Raising a lower bound a few Pauli strings at a time: the out-of-plane π electrons of diazomethane with its N2–N3 bond stretched to 1.35 Å

Diazomethane (CH₂N₂, SMILES C=[N+]=[N-], with its heavy atoms numbered from the left), with its N2–N3 bond stretched from 1.13 to 1.35 Å. Bond lengths in Å: C–N2 1.25. We keep 4 electrons in 3 delocalized RHF/6-31G orbitals, named by their main parts, and freeze the other 18. Filled in the mean field: 1 = p(C) + p(N2) + p(N3), 2 = p(C) − p(N3). Empty: 3 = p(C) − p(N2) + p(N3).

Let a_p and b_p remove an up and a down electron from orbital p, and E_pq = a_p†a_q + b_p†b_q. Then H = Σ h_pq E_pq + ½ Σ (pq|rs) (E_pq E_rs − δ_qr E_ps) is defined by these rounded integrals, with h_pq = h_qp and (pq|rs) = (qp|rs) = (rs|pq). Any others are set to zero. That can drop small repulsion integrals, apart from their mean field, which we add to h. With that and the rounding, this H is only a model of the active space. Energies are in millihartree.
h11 = −1716, h22 = −1462, h33 = −1239, h12 = 62, h13 = 131, h23 = 125
(11|11) = 461, (11|22) = 397, (11|33) = 449, (22|22) = 432, (22|33) = 377, (33|33) = 509
(12|12) = 127, (13|13) = 110, (23|23) = 104
(11|12) = 2, (11|13) = −77, (11|23) = −51, (22|12) = −64, (22|13) = 17, (22|23) = −50, (33|12) = 73, (33|13) = −60, (33|23) = 20
(12|13) = −27, (12|23) = 87, (13|23) = 45

Number the spin orbitals so that c_p = a_p and c_(p+3) = b_p. The Jordan–Wigner transformation gives each a qubit, with c_j = Z_1⋯Z_(j−1)(X_j + iY_j)/2, so that its occupation is (1 − Z_j)/2. Then H is the average of this sum and its image under the exchange of up and down, j ↔ j + 3:
−3014 + 758 Z1 + 587.5 Z2 + 265.5 Z3 + 81.5 Y1Y2 + 81.5 X1X2 + 72.5 Y2Y3 + 72.5 X2X3 + 135 Z1Z2 + 169.5 Z1Z3 + 115.25 Z1Z4 + 198.5 Z1Z5 + 224.5 Z1Z6 + 35 Y1Y3 + 35 X1X3 + 136.5 Z2Z3 + 108 Z2Z5 + 188.5 Z2Z6 + 127.25 Z3Z6 + 36 Y1Z2Y3 + 36 X1Z2X3 + 12 Z1Y2Y3 + 12 Z1X2X3 − Y1Y2Z4 − X1X2Z4 + 25.5 Z1Y5Y6 + 25.5 Z1X5X6 − 14 Y1Y2Z3 + 32 Y1Y2Z5 − 36.5 Y1Y2Z6 − 14 X1X2Z3 + 32 X1X2Z5 − 36.5 X1X2Z6 + 25 Y2Y3Z5 + 25 X2X3Z5 − 10 Y2Y3Z6 − 10 X2X3Z6 + 38.5 Y1Z2Y3Z4 + 38.5 X1Z2X3Z4 + 31.75 Y1Y2Y4Y5 + 63.5 Y1Y2X4X5 + 43.5 Y1Y2Y5Y6 + 43.5 Y1Y2X5X6 − 8.5 Y1Z2Y3Z5 + 30 Y1Z2Y3Z6 + 31.75 X1X2X4X5 + 43.5 X1X2Y5Y6 + 43.5 X1X2X5X6 − 8.5 X1Z2X3Z5 + 30 X1Z2X3Z6 + 26 Y2Y3Y5Y6 + 52 Y2Y3X5X6 + 26 X2X3X5X6 − 13.5 Y1Z2Y3Y4Y5 − 13.5 X1Z2X3Y4Y5 − 13.5 Y1Z2Y3X4X5 + 22.5 Y1Z2Y3Y5Y6 + 22.5 Y1Z2Y3X5X6 − 13.5 X1Z2X3X4X5 + 22.5 X1Z2X3Y5Y6 + 22.5 X1Z2X3X5X6 + 27.5 Y1Z2Y3Y4Z5Y6 + 55 Y1Z2Y3X4Z5X6 + 27.5 X1Z2X3X4Z5X6

E₀ is the lowest energy of this finite-basis H for N↑ = 2 up and N↓ = 2 down electrons. ⟨H⟩ is linear in the moments, the expectation values of Pauli strings. As H is real, we can take the state to be real. Then strings with an odd number of Y's have moment zero, and so do those that change N↑ by an odd number. We also average the state over the exchange, so that images have the same moment. Minimizing ⟨H⟩ over all values of the moments that meet a chosen set of necessary conditions is a semidefinite program, and gives a lower bound (the moment or sum-of-squares hierarchy, or bootstrap).

The conditions that we impose are:
- Box bounds: every moment is within ±1.
- The square O†O has ⟨O†O⟩ ≥ 0 for every real combination O of the operators in a chosen basis, so that their moment matrix ⟨A†B⟩ is positive semidefinite. The basis can hold 1 and any string that is quadratic in the fermions: a single Z, or X or Y on each of two qubits with Z's between them, times i if it has one Y. The matrix has two blocks: mixed, for those that change N↑ by one, and same-spin, for the others. A moment enters the program when it first appears in H or in a condition, so a larger basis can bring new unknowns. So we test a candidate on the known part of its matrix, leaving out the operators whose products with it are new moments.
- Sum rules: ⟨(2N↑ − 4)P⟩ = ⟨(2N↓ − 4)P⟩ = 0 for every operator P that the basis can hold, where 2N↑ = 3 − Z1 − Z2 − Z3 and 2N↓ = 3 − Z4 − Z5 − Z6.

This H is small enough to diagonalize, so we do that first. To make a trial state, we take the main kets of the exact lowest state, and optimize and round their amplitudes. This trial state, which we don't normalize, gives an upper bound. Its kets give the qubits in order, with Z = 1 on 0 and Z = −1 on 1.
ψ = 50|110110⟩ − 7|101101⟩ − 5|011011⟩ + 4|011101⟩ + 4|101011⟩
Its energy is U ≈ −4163.312, and its correlation energy, counted from its first ket, is 34. By the gap we mean U minus the lower bound, and by a gain or loss a rise or fall of the lower bound. We also use E₀ to judge our progress and decide when to stop.

We start with these operators in the basis:
Block same-spin: all but iY1X2, iY1Z2X3, iX1Y2, iX1Z2Y3, iY2X3, iX2Y3, iY4X5, iY4Z5X6, iX4Y5, iX4Z5Y6, iY5X6 and iX5Y6
The bound is then −4356.5.

At each step we look for single operators or small groups that would rule out the current minimizer, and shortlist them, mainly by cheap estimates that use ψ. We try each candidate by solving again, and keep the one that raises the bound most per operator. Those that we show or work through are picked afterwards: the winner, and a sample that favours large gains and violations. Choices are made before rounding, and ties or very near ties are broken arbitrarily. Gains, losses and computed bounds follow from the rounded gaps, so a very small gain or loss shows as zero. Moments, matrix entries, weights and other diagnostics are each rounded from unrounded values, so they can disagree in the last digits, or show as zero when small. Numbers are computed in floating point unless they are called proved. Proved bounds are rounded outwards, and the windows between them come from the printed numbers, as do percentages. By the minimizer we mean the optimal moments, taken near their analytic centre if they aren't unique.

The dual solution is a certificate: it writes ⟨H⟩ as the bound plus nonnegative terms, such as weighted squares. A term's slack is its value in ψ, so the slacks add up to the gap and show where the bound, or ψ, falls short. In a tight certificate, an operator's square can therefore have a large weight only if the operator nearly annihilates ψ. A certificate's split into squares isn't unique, so squares that we quote in different places can come from different splits.

Step 1. The gap is 193.2. We try 23 candidates.
Terms with most slack, taking at most one from each block: the square of Y1Z2Y3 + X1Z2X3 + Y4Z5Y6 + X4Z5X6 + … with weight 11 has 96.
The off-diagonal moments that lower the minimizer's energy most, relative to ψ, are ⟨Y1Z2Y3X4Z5X6⟩ = −0.97 (−0.19 in ψ; coefficient 55 in ⟨H⟩, counting every term with this moment), ⟨Y2Y3X5X6⟩ = −0.94 (−0.27 in ψ; coefficient 52 in ⟨H⟩), ⟨Y1Z2Y3Y4Z5Y6⟩ = −0.96 (−0.19 in ψ; coefficient 27.5 in ⟨H⟩) and ⟨X1Z2X3X4Z5X6⟩ = −0.96 (−0.19 in ψ; coefficient 27.5 in ⟨H⟩).
As a check, we then solve for each operator not yet in block same-spin, with these gains: iY1X2 → 1.4; iY1Z2X3 → 96.9; iX1Y2 → 1.4; iX1Z2Y3 → 96.9; iY2X3 → 90.3; iX2Y3 → 90.3; iY4X5 → 1.4; iY4Z5X6 → 96.9; iX4Y5 → 1.4; iX4Z5Y6 → 96.9; iY5X6 → 90.3; iX5Y6 → 90.3.
The best of these is also the best of our candidates. We keep iY1Z2X3. To see why iY1Z2X3 and X1Z2X3 go together, note that iY1Z2X3|110110⟩ = X1Z2X3|110110⟩. So this ket of ψ is annihilated by iY1Z2X3 − X1Z2X3. Its square averages to 0.063 in ψ, against 1.0 for iY1Z2X3 alone. The new certificate has iY1Z2X3 in the square of iY1Z2X3 − 0.82 X1Z2X3 − 0.21 Y4Z5Y6 + 0.22 + …, with weight 207.

Step 2. The gap is 96.3. We try 22 candidates, and show 11.
Terms with most slack: the square of Y1Y2 + X1X2 + 0.99 X4X5 + 1.14 + … with weight 13 has 74.
(a) The minimizer has ⟨Y2Y3Y5Y6⟩ = −0.94 (−0.27 in ψ; coefficient 26 in ⟨H⟩) and ⟨Z3⟩ = 0.95. For O = Y2Z3Z4Z5Y6 − 0.7 iY2Z3Z4Z5X6 − 0.7 X3Z4X5,
⟨O†O⟩ = 1.98 − 1.4⟨Z3⟩ + 1.4⟨Y2Y3Y5Y6⟩ = 1.98 − 1.33 − 1.32 = −0.67, against 0.32 in ψ.
Adding iY2Z3Z4Z5X6, Y2Z3Z4Z5Y6 and X3Z4X5 gains 16.5.
(b) The minimizer has ⟨X2X3X5X6⟩ = −0.94 (−0.27 in ψ; coefficient 26 in ⟨H⟩) and ⟨Z2⟩ = −0.99. For O = X2X3 − 0.7 iY2X3 + 0.7 X5X6,
⟨O†O⟩ = 1.98 + 1.4⟨Z2⟩ + 1.4⟨X2X3X5X6⟩ = 1.98 − 1.39 − 1.32 = −0.73, against 0.27 in ψ.
Adding iY2X3 gains 75.9.
Gains from other candidates: iY1X2 → 1.3; iX2Y3 → 75.3; iY5X6 → 71.5; iX5Y6 → 72.8; iY2Z3Z4X5, Y2Z3Z4Y5 and iX3Z4Z5Y6 → 28.5; iY2Z3Z4X5, X2Z3Z4X5 and iX3Z4Z5Y6 → 28.5; iY2Z3Z4X5, Y3Z4Z5Y6 and iX3Z4Z5Y6 → 16.5; iY2Z3Z4X5, X3Z4Z5X6 and iX3Z4Z5Y6 → 16.5; iY2Z3Z4Z5X6, X2Z3Z4Z5X6 and Y3Z4Y5 → 20.9.
We keep iY2X3. Note that iY2X3|110110⟩ = X2X3|110110⟩. So this ket of ψ is annihilated by iY2X3 − X2X3. Its square averages to 0.10 in ψ, against 1.0 for iY2X3 alone. The new certificate has iY2X3 in the square of iY2X3 − 0.81 X2X3 − 0.47 Y5Y6 − 0.54 + …, with weight 60.

In tables, O combines the new operators, and perhaps some already in the basis, so that its square has a negative average at the minimizer.

Step 3. The gap is 20.35. We try 12 candidates, and show 6.
Off the diagonal, the energy is lowered most by ⟨Y2Y3X5X6⟩ = −0.55 (−0.27 in ψ; coefficient 52 in ⟨H⟩), ⟨Y1Y2X4X5⟩ = −0.12 (0.04 in ψ; coefficient 63.5 in ⟨H⟩) and ⟨Y2Y3Y5Y6⟩ = −0.60 (−0.27 in ψ; coefficient 26 in ⟨H⟩).
The minimizer has ⟨Y2Y3Y5Y6⟩ = −0.598 (−0.27 in ψ; coefficient 26 in ⟨H⟩) and ⟨Z2⟩ = −0.823. For O = Y5Y6 + 0.8 iX5Y6 + 0.6 Y2Y3,
⟨O†O⟩ = 2 + 1.6⟨Z2⟩ + 1.2⟨Y2Y3Y5Y6⟩ = 2.000 − 1.317 − 0.718 = −0.035, against 0.16 in ψ.
Adding iX5Y6 would bring in the new moments ⟨Y1Z2X3X5Y6⟩ and ⟨X2Y3Y5X6⟩. It gains 0.64.
Other candidates:
add | O | ⟨O†O⟩ | in ψ | gain
iX1Z2Y3 | Y1Z2Y3 + 0.9 iX1Z2Y3 + 0.5 Y4Z5Y6 | −0.18 | 0.12 | 4.79
iY4X5 | X4X5 + 0.6 Y1Y2 + 0.6 X1X2 − 0.6 iY4X5 + 0.4 Y4Y5 | −0.075 | 0.27 | 0.28
iX4Z5Y6 | Y4Z5Y6 + 0.9 iX4Z5Y6 + 0.5 Y1Z2Y3 | −0.18 | 0.12 | 4.79
iY1Z2Z3X4, Y1Z2Z3Y4, iX3Z4Z5Y6 | iY1Z2Z3X4 + 0.9 Y1Z2Z3Y4 + 0.5 iX3Z4Z5Y6 | −0.18 | 0.12 | 0.29
Y1Z2Z3Z4Z5Y6, X3X4, iX3Y4 | X3X4 − 0.9 iX3Y4 − 0.5 Y1Z2Z3Z4Z5Y6 | −0.18 | 0.12 | 0.29
We keep iX1Z2Y3. Note that iX1Z2Y3|110110⟩ = −Y1Z2Y3|110110⟩. So this ket of ψ is annihilated by iX1Z2Y3 + Y1Z2Y3. Its square averages to 0.063 in ψ, against 1.0 for iX1Z2Y3 alone. The new certificate has iX1Z2Y3 in the square of Y1Z2Y3 + 0.98 iX1Z2Y3 + 0.38 iY1Z2X3 − 0.37 X1Z2X3 + …, with weight 141.

Step 4. The gap is 15.56. We try 6 candidates, and show 5.
Terms with most slack: the square of iY2X3 − 0.77 X2X3 − 0.56 Y1Y2 − 1.08 + … with weight 44 has 11.4.
Gains from some candidates: iY1X2 → 0.24; iX1Y2 → 0.36; iX2Y3 → 0.72; iX4Y5 → 0.14; iX5Y6 → 0.72.
A larger group can help where its members can't. So when progress is slow, we may also add many of a block's operators at once, and repeatedly drop those that the certificate needs least. Of the groups along the way that are small enough for one step (never over 14) and keep over 15% of the gain that the pruning starts with, we take the one that gains most per operator. Blocks that lack fewer than four operators are left out. A dash means that the operators added gain too little to be worth pruning, or that pruning left no such group.
block | missing operators | gain from all | group left by pruning | its gain | per operator
same-spin | 9 | 2.67 | iX1Y2, iY4X5 | 1.13 | 0.57
mixed | 36 | 15.42 | Y2Z3Z4Y5, X2Z3Z4X5, iX2Z3Z4Y5, iY3Z4Z5X6 | 4.34 | 1.09
We keep Y2Z3Z4Y5, X2Z3Z4X5, iX2Z3Z4Y5 and iY3Z4Z5X6.

Step 5. The gap is 11.22. We try 25 candidates, and show 9.
Terms with most slack: the square of iY2X3 − 0.88 X2X3 + 0.82 iX1Z2Y3 − 1.25 + … with weight 29 has 8.1.
(a) The minimizer has ⟨Y2Y3Y5Y6⟩ = −0.498 (−0.27 in ψ; coefficient 26 in ⟨H⟩) and ⟨Z2⟩ = −0.879. For O = iY2Z3Z4X5 + 0.9 Y2Z3Z4Y5 + 0.5 iX3Z4Z5Y6,
⟨O†O⟩ = 2.06 + 1.8⟨Z2⟩ + ⟨Y2Y3Y5Y6⟩ = 2.060 − 1.582 − 0.498 = −0.020, against 0.081 in ψ.
Adding iY2Z3Z4X5 and iX3Z4Z5Y6 would bring in the new moments ⟨Y2X3Y5X6⟩ and ⟨X2Y3X5Y6⟩. They gain 0.64, though neither helps alone.
(b) The minimizer has ⟨Z2Z3⟩ = −0.95 and ⟨Y2Y3X5X6⟩ = −0.415. For O = Y2Y3 + 0.9 iX2Y3 + 0.8 Y5Y6 − 0.4 X5X6,
⟨O†O⟩ = 2.61 + 1.8⟨Z2⟩ + 1.6⟨Y2Y3Y5Y6⟩ − 0.8⟨Y2Y3X5X6⟩ + 0.64⟨Z2Z3⟩ = 2.610 − 1.582 − 0.797 + 0.332 − 0.608 = −0.045, against 0.065 in ψ.
Adding iX2Y3 gains 1.24.
Gains from other candidates: iY1X2 → 0.09; iY4X5 → 0.01; iX4Y5 → 0.00; iX5Y6 → 0.61; iY1Z2Z3Z4X5, X1Z2Z3Z4X5 and iY2Z3Z4X5 → 0.16; Y2Z3Y4 → 0.03; iY2Z3Z4X5, X2Z3X4 and iX2Z3Y4 → 0.23.
We keep iX2Y3.

Step 6. The gap is 9.98. We try 44 candidates, and show 7.
Off the diagonal, the energy is lowered most by ⟨Y2Y3X5X6⟩ = −0.41 (−0.27 in ψ; coefficient 52 in ⟨H⟩), ⟨Y1Z2Y3X4Z5X6⟩ = −0.26 (−0.19 in ψ; coefficient 55 in ⟨H⟩), ⟨Y1Y2X4X5⟩ = −0.02 (0.04 in ψ; coefficient 63.5 in ⟨H⟩) and ⟨Y2Y3Y5Y6⟩ = −0.41 (−0.27 in ψ; coefficient 26 in ⟨H⟩).
Gains from some candidates: iY1X2 → 0.11; iX1Y2 → 0.11; Y1Z2Z3Z4Y5 → 0.06; iX1Z2Z3Z4Y5, iY2Z3Z4Z5X6 and X2Z3Z4Z5X6 → 0.15; iY2Z3X4, X2Z3X4 and iX2Z3Y4 → 0.06; X2Z3X4 → 0.06; X2Z3X4, iY3Z4X5 and Y3Z4Y5 → 0.20.
We again try pruning whole blocks.
block | missing operators | gain from all | group left by pruning | its gain | per operator
same-spin | 8 | 0.98 | iX1Y2, iY4X5, iY5X6 | 0.86 | 0.29
mixed | 32 | 9.84 | iY1Z2Z3X4, Y1Z2Z3Y4, iX1Z2Z3Y4, iY2Z3X4, Y2Z3Y4, iY2Z3Z4X5, X2Z3X4, iX2Z3Y4, X3X4, iX3Y4, X3Z4X5, iX3Z4Y5, iX3Z4Z5Y6 | 6.74 | 0.52
We keep iY1Z2Z3X4, Y1Z2Z3Y4, iX1Z2Z3Y4, iY2Z3X4, Y2Z3Y4, iY2Z3Z4X5, X2Z3X4, iX2Z3Y4, X3X4, iX3Y4, X3Z4X5, iX3Z4Y5 and iX3Z4Z5Y6.

With 21 operators added, the bound is −4166.55 and the gap is 3.24. We stop here to keep the program small.

Gains from completing one block: same-spin → 2.44; mixed → 3.10.
Putting every allowed operator into the basis would leave a gap of 0.141.

The sum-of-squares certificate for the conditions that we chose, rounded to rational numbers and verified in exact arithmetic, proves E₀ ≥ −4166.56. These are some of its main squares:
weight | operator | slack
113 | Y1Z2Y3 + 0.97 iX1Z2Y3 + 0.46 Y2Y3 + 0.43 iX2Y3 + … | 0.93
65 | Y1Z2Z3Y4 + 0.52 iX1Z2Z3Y4 + 0.52 iY1Z2Z3X4 − 0.3 X2Z3Z4X5 + … | 1.00
54 | iY2Z3Z4X5 + 0.77 Y2Z3Z4Y5 − 0.59 Y2Z3Y4 − 0.53 iY2Z3X4 + … | 0.45
36 | iX2Z3Z4Y5 + 0.6 Y2Z3Z4Y5 + 0.4 X2Z3X4 + 0.38 iY3Z4Z5X6 + … | 0.17
19 | Y2Y3 + 0.97 iX2Y3 − 0.66 Z3 + 0.57 Y4Y5 + … | 0.56
14 | Y2Z3Y4 + 0.85 iY2Z3X4 + 0.72 iX2Z3Y4 − 0.54 X2Z3X4 + … | 0.07
Note that Y1Z2Y3|110110⟩ = −iX1Z2Y3|110110⟩. So this ket of ψ is annihilated by Y1Z2Y3 + iX1Z2Y3. Its square averages to 0.063 in ψ, against 1.0 for Y1Z2Y3 alone.

With the trial state, we have proved −4166.56 ≤ E₀ ≤ −4163.31, a window of 3.25, or 10% of ψ's correlation energy. Our earlier diagonalization gave E₀ ≈ −4163.45, so the lower bound is off by 3.11 and the upper by 0.14.